Order of two Bloch levels at Γ in a centred rectangular lattice with plane group c2mm

A particle in the infinite continuum has H = −∇² + V, with

V = C₁ + 0.4 C₂
C₁ = cos x cos y
C₂ = cos x cos 3y

The coordinates are the phases bᵢ·r of the conventional cell's reciprocal basis, so ∇² = ∂x² + 0.75∂y², with energies in units of ħ²b₁²/2m. Reciprocal vectors G = (h, j) have integer entries with h + j even, and |G|² = h² + 0.75j².

At Bloch vector k = (0, 0), sector A is odd under (x, y) → (−x, y) and (x, −y). Sector B is odd under (−x, y) and (−x, −y). Bound their lowest levels, E_A and E_B, and Δ = E_B − E_A.

Bounds are rounded outwards (lower ones down, upper ones up). Percentages, and bounds on Δ for this V, come from the printed numbers.

Term by term, V ≥ v = −(1×1 + 0.4×1) = −1.4.

Sector A has symmetrized waves of kinetic energy 1.75, 7, 7.75, …, of which eight are needed.

function | kinetic energy t | mean square
f₁ = sin x sin y | 1.75 | 1/4
f₂ = sin 2x sin 2y | 7 | 1/4
f₃ = sin x sin 3y | 7.75 | 1/4
f₄ = sin 3x sin y | 9.75 | 1/4
f₅ = sin 3x sin 3y | 15.75 | 1/4
f₆ = sin 2x sin 4y | 16 | 1/4
f₇ = sin x sin 5y | 19.75 | 1/4
f₈ = sin 3x sin 5y | 27.75 | 1/4

C₁f₁ = (1/4) f₂
C₂f₁ = −(1/4) f₂ + (1/4) f₆
Vf₁ = 0.15 f₂ + 0.1 f₆
C₁f₂ = (1/4) f₁ + (1/4) f₃ + (1/4) f₄ + (1/4) f₅
C₂f₂ = −(1/4) f₁ − (1/4) f₄ + (1/4) f₇ + (1/4) f₈
Vf₂ = 0.15 f₁ + 0.25 f₃ + 0.15 f₄ + 0.25 f₅ + 0.1 f₇ + 0.1 f₈

So f₁ has energy θ = 1.75, and squared couplings (after normalization) w₂ = 0.15² = 0.0225 and w₆ = 0.1² = 0.01. Orthogonal to f₁ and f₂, H ≥ t + v ≥ 7.75 − 1.4 = 6.35. So E = 1.7449 is a lower bound if the Schur complement of H − E on f₁ and f₂ is nonnegative. Each other function lowers that by at most the product of its couplings over t + v − E, which leaves 1/4 × [[a, b], [b, c]], with
a = 0.0051 − 0.01/12.8551 ≥ 0.00432
c = 5.2551 − 0.0625/4.6051 − 0.0225/6.6051 − 0.0625/12.6051 − 0.01/16.6051 − 0.01/24.6051 ≥ 5.23215
b = 0.15
As a > 0 and ac ≥ b², E_A ≥ 1.7449. From above, f₁ + u f₂ has energy (1.75 + 0.3 u + 7 u²)/(1 + u²), and u = −0.029 gives E_A ≤ 1.7458.

Sector B starts at t = 1.75, 4, 7, …, of which seven are needed.

function | t | mean square
g₁ = sin x cos y | 1.75 | 1/4
g₂ = sin 2x | 4 | 1/2
g₃ = sin 2x cos 2y | 7 | 1/4
g₄ = sin x cos 3y | 7.75 | 1/4
g₅ = sin 3x cos y | 9.75 | 1/4
g₆ = sin 3x cos 3y | 15.75 | 1/4
g₇ = sin 2x cos 4y | 16 | 1/4

C₁g₁ = (1/4) g₂ + (1/4) g₃
C₂g₁ = (1/4) g₃ + (1/4) g₇
Vg₁ = 0.25 g₂ + 0.35 g₃ + 0.1 g₇
C₁g₂ = (1/2) g₁ + (1/2) g₅
C₂g₂ = (1/2) g₄ + (1/2) g₆
Vg₂ = 0.5 g₁ + 0.2 g₄ + 0.5 g₅ + 0.2 g₆

Here θ = 1.75, and w₂ = 0.25²×2 = 0.125, w₃ = 0.35² = 0.1225 and w₇ = 0.1² = 0.01. Keeping g₁ and g₂, with E = 1.664 below 7 − 1.4:
a = 0.086 − 0.1225/3.936 − 0.01/12.936 ≥ 0.0541
c = 4.672 − 0.04/4.686 − 0.25/6.686 − 0.04/12.686 ≥ 4.6229
b = 0.5
As a > 0 and ac ≥ b², E_B ≥ 1.664. From above, g₁ + u g₂ has energy (1.75 + u + 8 u²)/(1 + 2 u²), and u = −0.11 gives E_B ≤ 1.696.

So far −0.0818 ≤ Δ ≤ −0.0489, which already puts B lower. Now let P project on a sector's n functions of least kinetic energy, listed above or not. Ritz's upper bound ignores the rest. Schur's lower bound keeps the couplings to them, but lowers V to −1.4 among them. Aronszajn's lowers W = V + 1.4 ≥ 0 to WP(PWP)⁻¹PW, and also bounds the second level, which Temple's inequality needs.

sector | n | Ritz (upper) | Schur | Aronszajn | Temple | (upper − best lower)/splitting | time
A | 1 | 1.7500 | 1.7433 | 1.7434 | 1.7416 | 9.0% | 3 ms
A | 3 | 1.74571 | 1.74491 | 1.74492 | 1.74374 | 1.1% | 3 ms
A | 7 | 1.7449949 | 1.7449926 | 1.7449926 | 1.7449863 | 0.0031% | 3 ms
A | 16 | 1.74499282 | 1.74499280 | 1.74499280 | 1.74499271 | 2.7×10⁻⁵% | 4 ms
B | 1 | 1.75 | 1.59 | 1.60 | 1.50 | 204% | 2 ms
B | 3 | 1.6733 | 1.6712 | 1.6713 | 1.6654 | 2.7% | 3 ms
B | 8 | 1.6715012 | 1.6714928 | 1.6714929 | 1.6714327 | 0.011% | 3 ms
B | 18 | 1.67149345 | 1.67149342 | 1.67149342 | 1.67149315 | 4.1×10⁻⁵% | 3 ms

Hence −0.07349940 ≤ Δ ≤ −0.07349935, and B is lower. Among all the levels at this k (uncertified), E_A is band 5 and E_B is band 3.

First-order perturbation theory gives Δ = 0, missing the splitting. Second order gives 1.75 − 0.0225/5.25 − 0.01/14.25 ≈ 1.745013 for A, which is provably too high, by about 0.027% of |Δ|. For B it gives 1.75 − 0.125/2.25 − 0.1225/5.25 − 0.01/14.25 ≈ 1.670409, which is provably too low, by about 1.5% of |Δ|.

With λV in place of V, the two unrounded second-order sums predict Δ ≈ −0.0746 λ².

λ | predicted | certified Δ
−1 | −0.0746 | [−0.0735, −0.0734]
0.25 | −0.00466 | [−0.00466, −0.00465]
0.5 | −0.0187 | [−0.0186, −0.0185]
1 | −0.0746 | [−0.0735, −0.0734]
2 | −0.298 | [−0.283, −0.282]
4 | −1.19 | [−1.01, −1.00]